Ising model on the triangular lattice, with J₁, J₂, J₃, J₄, J₆ and J₇

The infinite triangular lattice consists of the integer points (x, y), with metric R² = x² + xy + y². Each site has a spin σ = ±1, and H = Σ J σᵢσⱼ, counting each pair once, with couplings labelled by symmetry class.

class | R² | example | pairs per site
1 | 1 | (0,0) to (1,0) | 3
2 | 3 | (0,0) to (1,1) | 3
3 | 4 | (0,0) to (2,0) | 3
4 | 7 | (0,0) to (2,1) | 6
6 | 12 | (0,0) to (2,2) | 3
7 | 13 | (0,0) to (3,1) | 6

Bound the ground-state energy per site, E₀, for (J₁, J₂, J₃, J₄, J₆, J₇) = (−3, 3, 2, 2, 2, −3), (12, −6, −7, 3, 1, −2), (3, 1, −3, 1, 3, 3) and (8, 8, 2, 1, 8, −6).

With spatial averages C = ⟨σᵢσⱼ⟩, the energy per site is E = 3J₁C₁ + 3J₂C₂ + 3J₃C₃ + 6J₄C₄ + 3J₆C₆ + 6J₇C₇. An inequality that holds in every state of a small cluster can be averaged over all the cluster's symmetry images. That makes it a linear constraint on these moments in any configuration, periodic or not. Below, a, b, c, … are the values on a cluster's sites, in order, and brackets give the classes of their pairs. Each step adds a constraint that the last optimum violates, and minimizes E again. The steps were picked from a wider search, with the final certificate known.

For (−3, 3, 2, 2, 2, −3), E = −9C₁ + 9C₂ + 6C₃ + 12C₄ + 6C₆ − 18C₇. Term by term, E ≥ −60 at the moments (C₁, C₂, C₃, C₄, C₆, C₇) = (1, −1, −1, −1, −1, 1).
On the triangle a (1,0), b (−3,1), c (0,2) [ac in class 2; ab, bc in 7], ⟨(a−b+c)²⟩ = 3 + 2C₂ − 4C₇ ≥ 1, as the sum is odd, so L₁ = 1 + C₂ − 2C₇ ≥ 0. It was −2 at the last optimum; now linear programming gives E ≥ −42 at (1, −1, −1, −1, −1, 0).
On the straight row a (0,0), b (1,0), c (2,0) [ab, bc in 1; ac in 3], (a−b+c)² ≥ 1 gives L₂ = 1 − 2C₁ + C₃ ≥ 0. It was −2; now E ≥ −33 at (0, −1, −1, −1, −1, 0).
On (3,0), (0,1), (1,3) [all pairs in class 4], (a+b+c)² ≥ 1 gives L₃ = 1 + 3C₄ ≥ 0. It was −2; now E ≥ −25 at (0, −1, −1, −1/3, −1, 0).
On (2,−2), (−2,0), (0,2) [all pairs in class 6], (a+b+c)² ≥ 1 gives L₄ = 1 + 3C₆ ≥ 0. It was −2; now E ≥ −21 at (0, −1, −1, −1/3, −1/3, 0).
On (0,0), (2,0), (0,2) [all pairs in class 3], (a+b+c)² ≥ 1 gives L₅ = 1 + 3C₃ ≥ 0. It was −2; now E ≥ −20 at (1/3, −1, −1/3, −1/3, −1/3, 0).
The certificate is E + 20 = 9L₁ + (9/2)L₂ + 4L₃ + 2L₄ + (1/2)L₅, in which no term is negative. From above, a search of periodic cells suggests σ = −1 only where y ≡ 0, 1 mod 4 (4-site cell). Per cell 4 of 12, 8 of 12, 8 of 12, 16 of 24, 8 of 12 and 8 of 24 pairs are antiparallel, and the moments are (1/3, −1/3, −1/3, −1/3, −1/3, 1/3), so E₀ = −20.
Relative to the ordering energy (a uniformly random configuration’s energy minus this one’s), 20, the gap went 200%, 110%, 65%, 25%, 5.0%, 0, and dropping one constraint reopens it to 90% (L₁), 30% (L₂), 40% (L₃), 20% (L₄) or 5.0% (L₅). The simpler choice of σ = +1 everywhere has moments (1, 1, 1, 1, 1, 1), so the certificate's nonzero terms are L₃ = 4, L₄ = 4 and L₅ = 4, and it lies 4·4 + 2·4 + (1/2)·4 = 26 above the lower bound.

For (12, −6, −7, 3, 1, −2), E = 36C₁ − 18C₂ − 21C₃ + 18C₄ + 3C₆ − 12C₇. With L₁ to L₅, E ≥ −94 at (−1, 1, 1, −1/3, −1/3, 1).
On (0,0), (1,0), (0,1) [all pairs in class 1], (a+b+c)² ≥ 1 gives L₆ = 1 + 3C₁ ≥ 0. It was −2; now E ≥ −70 at (−1/3, 1, 1, −1/3, −1/3, 1).
On a (0,0), b (2,0), c (3,1), d (−1,2), e (1,3) [ad, bc in 2; ab, ce in 3; bd, be, de in 4; ac, ae, cd in 7], ⟨(b+d+e−a−c)²⟩ = 5 − 4C₂ − 4C₃ + 6C₄ − 2C₇ ≥ 1, so L₇ = 2 − 2C₂ − 2C₃ + 3C₄ − C₇ ≥ 0. It was −4; now E ≥ −46 at (−1/3, 1, 1, 1, −1/3, 1).
On a (0,0), b (2,0), c (1,1), d (0,2), e (2,2) [bc, cd in 1; ac, ce in 2; ab, ad, bd, be, de in 3; ae in 6], ⟨(b+c+d−a−e)²⟩ = 5 + 4C₁ − 4C₂ − 6C₃ + 2C₆ ≥ 1, so L₈ = 2 + 2C₁ − 2C₂ − 3C₃ + C₆ ≥ 0. It was −4; now E ≥ −34 at (−1/3, 1, 1/9, 11/27, 1, 1).
On (0,0), (3,1), (1,3) [bc in 3; ab, ac in 7], (b+c−a)² ≥ 1 gives L₉ = 1 + C₃ − 2C₇ ≥ 0. It was −8/9; now E ≥ −162/5 at (−1/3, 7/15, 7/15, 1/5, 1, 11/15).
On a (0,−1), b (−1,0), c (0,0), d (2,1), e (1,2) [ab, ac, bc, de in 1; cd, ce in 4; ad, be in 6; ae, bd in 7], ⟨(a+b+c−d−e)²⟩ = 5 + 8C₁ − 4C₄ − 4C₆ − 4C₇ ≥ 1, so L₁₀ = 1 + 2C₁ − C₄ − C₆ − C₇ ≥ 0. It was −8/5; now E ≥ −222/7 at (−1/3, 5/21, 5/21, −1/7, −1/7, 13/21).
The certificate is E + 222/7 = (8/7)L₁ + (66/7)L₆ + (43/7)L₇ + (24/7)L₈ + (11/7)L₉ + (3/7)L₁₀. Take σ = −1 only where x − y ≡ 0, 2, 4 mod 7 (7-site cell). Per cell 14 of 21, 8 of 21, 8 of 21, 24 of 42, 12 of 21 and 8 of 42 pairs are antiparallel, which matches the optimum, so E₀ = −222/7.
Relative to the ordering energy, 222/7, the gap went 196%, 121%, 45%, 7.2%, 2.2%, 0, and dropping one constraint reopens it to 7.2% (L₁), 26% (L₆), 18% (L₇), 26% (L₈), 2.5% (L₉) or 2.2% (L₁₀). As C₃ = 5/21 − (8/21)L₁ + (4/21)L₆ − (1/21)L₇ − (1/7)L₈ + (10/21)L₉ − (1/7)L₁₀, any configuration within ε of E₀ has 5/21 − (1/3)ε ≤ C₃ ≤ 5/21 + (10/33)ε.

For (3, 1, −3, 1, 3, 3), E = 9C₁ + 3C₂ − 9C₃ + 6C₄ + 9C₆ + 18C₇. With L₁ to L₁₀, E ≥ −38 at (−1/3, −1, 1, −1/3, −1/3, −1).
On (1,−3), (−3,0), (0,1) [all pairs in class 7], (a+b+c)² ≥ 1 gives L₁₁ = 1 + 3C₇ ≥ 0. It was −2; now E ≥ −26 at (−1/3, −1, 1, −1/3, −1/3, −1/3).
On (−2,0), (0,0), (0,2) [ab, bc in 3; ac in 6], (a−b+c)² ≥ 1 gives L₁₂ = 1 − 2C₃ + C₆ ≥ 0. It was −4/3; now E ≥ −20 at (−1/3, −1, 1/3, −1/3, −1/3, −1/3).
On (2,0), (0,1), (1,2) [all pairs in class 2], (a+b+c)² ≥ 1 gives L₁₃ = 1 + 3C₂ ≥ 0. It was −2; now E ≥ −18 at (−1/3, −1/3, 1/3, −1/3, −1/3, −1/3).
On a (0,−1), b (0,0), c (1,0), d (1,1), e (2,1) [ab, bc, cd, de in 1; ac, bd, ce in 2; ad, be in 4; ae in 6], ⟨(a+b+c+d+e)²⟩ = 5 + 8C₁ + 6C₂ + 4C₄ + 2C₆ ≥ 1, so L₁₄ = 2 + 4C₁ + 3C₂ + 2C₄ + C₆ ≥ 0. It was −4/3; now E ≥ −115/7 at (−2/7, 1/21, 1/3, −1/3, −1/3, −1/3).
On a (3,−2), b (0,−1), c (−1,0), d (0,0), e (1,1), f (2,1), g (1,2), k (−2,3), add these lines, whose means follow the arrows:
  2(bc + bd + cd + ef + eg + fg) → 12C₁
  2de → 2C₂
  2(be + ce + df + dg) + ab + ad + ae + af + ck + dk + ek + gk → 16C₄
  2(bf + cg) + ac + ag + bk + fk → 8C₆
  2(bg + cf) → 4C₇
Over 2⁸ states the least sum is −6, so L₁₅ = 3 + 6C₁ + C₂ + 8C₄ + 4C₆ + 2C₇ ≥ 0. It was −10/3; now E ≥ −162/11 at (−1/3, −7/33, 1/3, 5/33, −1/3, −1/3).
On a (1,−1), b (3,−1), c (0,0), d (3,1), e (0,2), f (2,2), add:
  2(ac + df) → 4C₁
  −(ab + bd + ce + ef) → −4C₃
  −(ae + bc + bf + de) → −4C₄
  2(ad + cf) → 4C₆
  2(af + cd) → 4C₇
Over 2⁶ states the least sum is −4, so L₁₆ = 1 + C₁ − C₃ − C₄ + C₆ + C₇ ≥ 0. It was −16/33; now E ≥ −14 at (−1/3, −7/33, 19/33, −1/11, 5/33, −1/3).
The certificate is E + 14 = 5L₁₁ + (15/4)L₁₂ + (3/4)L₁₄ + (3/4)L₁₅ + (3/2)L₁₆. Take σ = −1 only where 4x − y ≡ 0, 1, 3, 6, 8 mod 10 (10-site cell). Per cell 18 of 30, 20 of 30, 8 of 30, 32 of 60, 16 of 30 and 40 of 60 pairs are antiparallel, and the moments are (−1/5, −1/3, 7/15, −1/15, −1/15, −1/3), so E₀ = −14.
Relative to the ordering energy, 14, the gap went 171%, 86%, 43%, 29%, 17%, 5.2%, 0, and dropping one constraint reopens it to 71% (L₁₁), 29% (L₁₂), 1.8% (L₁₄), 17% (L₁₅) or 5.2% (L₁₆). The simpler choice of σ = −1 only where y ≡ 0 mod 2 (2-site cell) has moments (−1/3, −1/3, 1, −1/3, 1, −1/3), so the certificate's nonzero terms are L₁₅ = 4/3 and L₁₆ = 2/3, and it lies (3/4)·(4/3) + (3/2)·(2/3) = 2 above the lower bound.

For (8, 8, 2, 1, 8, −6), E = 24C₁ + 24C₂ + 6C₃ + 6C₄ + 24C₆ − 36C₇. With L₁ to L₁₆, E ≥ −36 at (−1/3, −1/3, −1/3, 1/3, −1/3, 1/3).
On a (1,−1), b (2,−1), c (3,−1), d (0,0), e (1,0), f (2,0), g (3,0), k (−1,1), l (0,1), m (1,1), o (2,1), p (3,1), r (−1,2), s (0,2), t (1,2), u (2,2), v (−1,3), w (0,3), β (1,3), add:
  2(ae + cf + kl + op + sv + tβ) + ab + ad + bc + be + bf + cg + de + dk + dl + ef + el + em + fg + fm + fo + go + gp + kr + lm + lr + ls + mo + ms + mt + ot + ou + pu + rs + rv + st + sw + tu + tw + uβ + vw + wβ → 48C₁
  af + al + bd + bg + ce + co + dr + ek + eo + es + fl + fp + ft + gu + ks + lt + lv + os + oβ + pt + rw + sβ + tv + uw → 24C₂
  2(ac + ak + cp + kv + pβ + vβ) + et + fs + lo → 15C₃
  ao + as + cl + ct + ep + ev + fk + fβ + kt + lβ + ov + ps → 12C₄
  2(ap + av + ck + cβ + kβ + pv) → 12C₆
  −(au + aw + bv + bβ + cr + cw + dp + dβ + gk + gv + ku + pr) → −12C₇
Over 2¹⁹ states the least sum is −21, so L₁₇ = 7 + 16C₁ + 8C₂ + 5C₃ + 4C₄ + 4C₆ − 4C₇ ≥ 0. It was −4; now E ≥ −162/5 at (−1/3, 1/5, 1/5, −2/15, −1/3, 3/5).
The certificate is E + 162/5 = (2409/170)L₁ + (993/170)L₄ + (117/170)L₈ + (93/85)L₉ + (9/170)L₁₅ + (237/170)L₁₇. Take σ = −1 only where 3x − y ≡ 0, 1, 2, 3, 7, 8, 9, 14, 15, 16 mod 20 (20-site cell). Per cell 40 of 60, 24 of 60, 24 of 60, 68 of 120, 40 of 60 and 24 of 120 pairs are antiparallel, which matches the optimum, so E₀ = −162/5.
Relative to the ordering energy, 162/5, the gap went 11%, 0, and dropping one constraint reopens it to 27% (L₁), 34% (L₄), 1.9% (L₉), 0.065% (L₁₅) or 11% (L₁₇). Dropping just L₈ costs nothing. The simpler choice of σ = +1 only where 3x − y ≡ 0, 2, 4, 6, 8, 10 mod 13 (13-site √13×√13 cell) has moments (−1/3, 7/39, 7/39, −1/13, −1/3, 23/39), so the certificate's nonzero terms are L₈ = 4/39 and L₁₅ = 16/39, and it lies (117/170)·(4/39) + (9/170)·(16/39) = 6/65 above the lower bound.

The searches whose results were kept took 1 s.